Single positivity conditions for spinless fermions on a graph of six sites and nine bonds

The c are fermion operators, and n = c†c. There are N particles. Enclose the lowest eigenvalue E₀ of
  H = 3n₁n₂ + 3n₂n₃ + 3n₂n₄ + 3n₃n₄ + 3n₃n₅ + 3n₃n₆ + 3n₄n₅ + 3n₄n₆ + 3n₅n₆ − (c†₁c₂ − c†₂c₃ − c†₂c₄ + c†₃c₄ + c†₃c₅ + c†₃c₆ + c†₄c₅ + c†₄c₆ − c†₅c₆ + h.c.); N = 2

Bounds are rounded outwards (lower ones down, upper ones up). Percentages come from the rounded numbers as printed.

H is unchanged by complex conjugation and the site permutations (3 4) and (5 6). Average the ground state over the group that these generate, and write ≃ between operators that then have equal means. Then H ≃ −2c†₁c₂ + 4c†₂c₃ − 2c†₃c₄ − 8c†₃c₅ + 2c†₅c₆ + 3n₁n₂ + 6n₂n₃ + 3n₃n₄ + 12n₃n₅ + 3n₅n₆. The aim is to write this as a constant plus positive multiples of operators P with ⟨P⟩ ≥ 0. Below, |A|² is A†A. The standard conditions D, Q and G are A†A for A made of cc, c†c† and c†c, while T1 and T2 are A†A + AA† for ccc and c†cc.

With inequalities on single sites and bonds, the operators are
  P₁ = 2 − Σn ≃ 2 − n₁ − n₂ − 2n₃ − 2n₅ (mean 0)
  P₂ = n₁n₂ (D)
  P₃ = |3n₁(1 − n₂) − c†₁c₂|² = 9n₁ + n₂ − 10n₁n₂ − (3c†₁c₂ + h.c.) ≃ 9n₁ + n₂ − 6c†₁c₂ − 10n₁n₂
  P₄ = n₂n₃ (D)
  P₅ = |n₂(1 − n₃) + c†₂c₃|² = n₂ + n₃ − 2n₂n₃ + (c†₂c₃ + h.c.) ≃ n₂ + n₃ + 2c†₂c₃ − 2n₂n₃
  P₆ = |2n₂(1 − n₃) + c†₂c₃|² = 4n₂ + n₃ − 5n₂n₃ + (2c†₂c₃ + h.c.) ≃ 4n₂ + n₃ + 4c†₂c₃ − 5n₂n₃
  P₇ = n₃n₄ (D)
  P₈ = (1 − n₃)(1 − n₄) = 1 − n₃ − n₄ + n₃n₄ ≃ 1 − 2n₃ + n₃n₄ (Q)
  P₉ = |n₃(1 − n₄) − c†₃c₄|² = n₃ + n₄ − 2n₃n₄ − (c†₃c₄ + h.c.) ≃ 2n₃ − 2c†₃c₄ − 2n₃n₄
  P₁₀ = n₃n₅ (D)
  P₁₁ = |n₃(1 − n₅) − c†₃c₅|² = n₃ + n₅ − 2n₃n₅ − (c†₃c₅ + h.c.) ≃ n₃ + n₅ − 2c†₃c₅ − 2n₃n₅
  P₁₂ = n₅n₆ (D)
  P₁₃ = |n₅(1 − n₆) + c†₅c₆|² = n₅ + n₆ − 2n₅n₆ + (c†₅c₆ + h.c.) ≃ 2n₅ + 2c†₅c₆ − 2n₅n₆
Then 6H ≃ 18P₁ + 38P₂ + 2P₃ + 62P₄ + 8P₅ + 2P₆ + 25P₇ + 5P₈ + 6P₉ + 120P₁₀ + 24P₁₁ + 30P₁₂ + 6P₁₃ − 41, so E₀ ≥ −41/6 ≥ −6.8334.

Allowing triangles and tetrahedra too, the new operators are
  P₁₄ = Σn − 2 ≃ −2 + n₁ + n₂ + 2n₃ + 2n₅ (mean 0)
  P₁₅ = (1 − n₁)(1 − n₂) = 1 − n₁ − n₂ + n₁n₂ (Q)
  P₁₆ = |n₁(1 − n₂) − c†₁c₂|² = n₁ + n₂ − 2n₁n₂ − (c†₁c₂ + h.c.) ≃ n₁ + n₂ − 2c†₁c₂ − 2n₁n₂
  P₁₇ = |c†₂ − c†₃ − c†₄|² = 3 − n₂ − n₃ − n₄ + (c†₂c₃ + c†₂c₄ − c†₃c₄ + h.c.) ≃ 3 − n₂ − 2n₃ + 4c†₂c₃ − 2c†₃c₄
  P₁₈ = |c₃ + c₄ − c₅ − c₆|² = n₃ + n₄ + n₅ + n₆ + (c†₃c₄ − c†₃c₅ − c†₃c₆ − c†₄c₅ − c†₄c₆ + c†₅c₆ + h.c.) ≃ 2n₃ + 2n₅ + 2c†₃c₄ − 8c†₃c₅ + 2c†₅c₆
  P₁₉ = |c₃ + c₄ − c₅ − 2c₆|² = n₃ + n₄ + n₅ + 4n₆ + (c†₃c₄ − c†₃c₅ − 2c†₃c₆ − c†₄c₅ − 2c†₄c₆ + 2c†₅c₆ + h.c.) ≃ 2n₃ + 5n₅ + 2c†₃c₄ − 12c†₃c₅ + 4c†₅c₆
  P₂₀ = |c₃ − c₄ + c₅ − c₆|² = n₃ + n₄ + n₅ + n₆ − (c†₃c₄ − c†₃c₅ + c†₃c₆ + c†₄c₅ − c†₄c₆ + c†₅c₆ + h.c.) ≃ 2n₃ + 2n₅ − 2c†₃c₄ − 2c†₅c₆
  P₂₁ = (n₃ + n₄ + n₅ + n₆ − 1)(n₃ + n₄ + n₅ + n₆ − 2) = 2 − 2n₃ − 2n₄ − 2n₅ − 2n₆ + 2n₃n₄ + 2n₃n₅ + 2n₃n₆ + 2n₄n₅ + 2n₄n₆ + 2n₅n₆ ≃ 2 − 4n₃ − 4n₅ + 2n₃n₄ + 8n₃n₅ + 2n₅n₆ (consecutive integers)
Then 30H ≃ 78P₂ + 220P₄ + 20P₅ + 56P₇ + 28P₉ + 42P₁₄ + 72P₁₅ + 30P₁₆ + 20P₁₇ + 12P₁₈ + 12P₁₉ + 6P₂₀ + 45P₂₁ − 138, so E₀ ≥ −23/5 = −4.6.

For an upper bound, take the state (unnormalized; a ket lists its sites' occupations, and its own creation operators stand in the order of those sites):
  |110000⟩ − 3|101000⟩ − 3|100100⟩ − 2|100010⟩ − 2|100001⟩ − |011000⟩ − |010100⟩ − |010010⟩ − |010001⟩ on sites 1, 2, 3, 4, 5 and 6, with ⟨c†₁c₂⟩ = ⟨c†₃c₄⟩ = 10/31, ⟨c†₂c₃⟩ = ⟨c†₂c₄⟩ = −3/31, ⟨c†₃c₅⟩ = ⟨c†₃c₆⟩ = ⟨c†₄c₅⟩ = ⟨c†₄c₆⟩ = 7/31, ⟨c†₅c₆⟩ = 5/31, ⟨n₁n₂⟩ = ⟨n₂n₃⟩ = ⟨n₂n₄⟩ = 1/31, ⟨n₃n₄⟩ = ⟨n₃n₅⟩ = ⟨n₃n₆⟩ = ⟨n₄n₅⟩ = ⟨n₄n₆⟩ = ⟨n₅n₆⟩ = 0
This gives −4·(10/31) + 4·(−3/31) − 8·(7/31) + 2·(5/31) = −98/31 from the hopping and 9·(1/31) = 9/31 from the interaction. So ⟨H⟩ = −89/31 ≤ −2.8709.

Hence −4.6 ≤ E₀ ≤ −2.8709, a gap of 55% of the energy that the trial state gains by hopping (3.161). Numerically (uncertified) E₀ ≈ −2.9057, so the lower bound has 98% of the slack.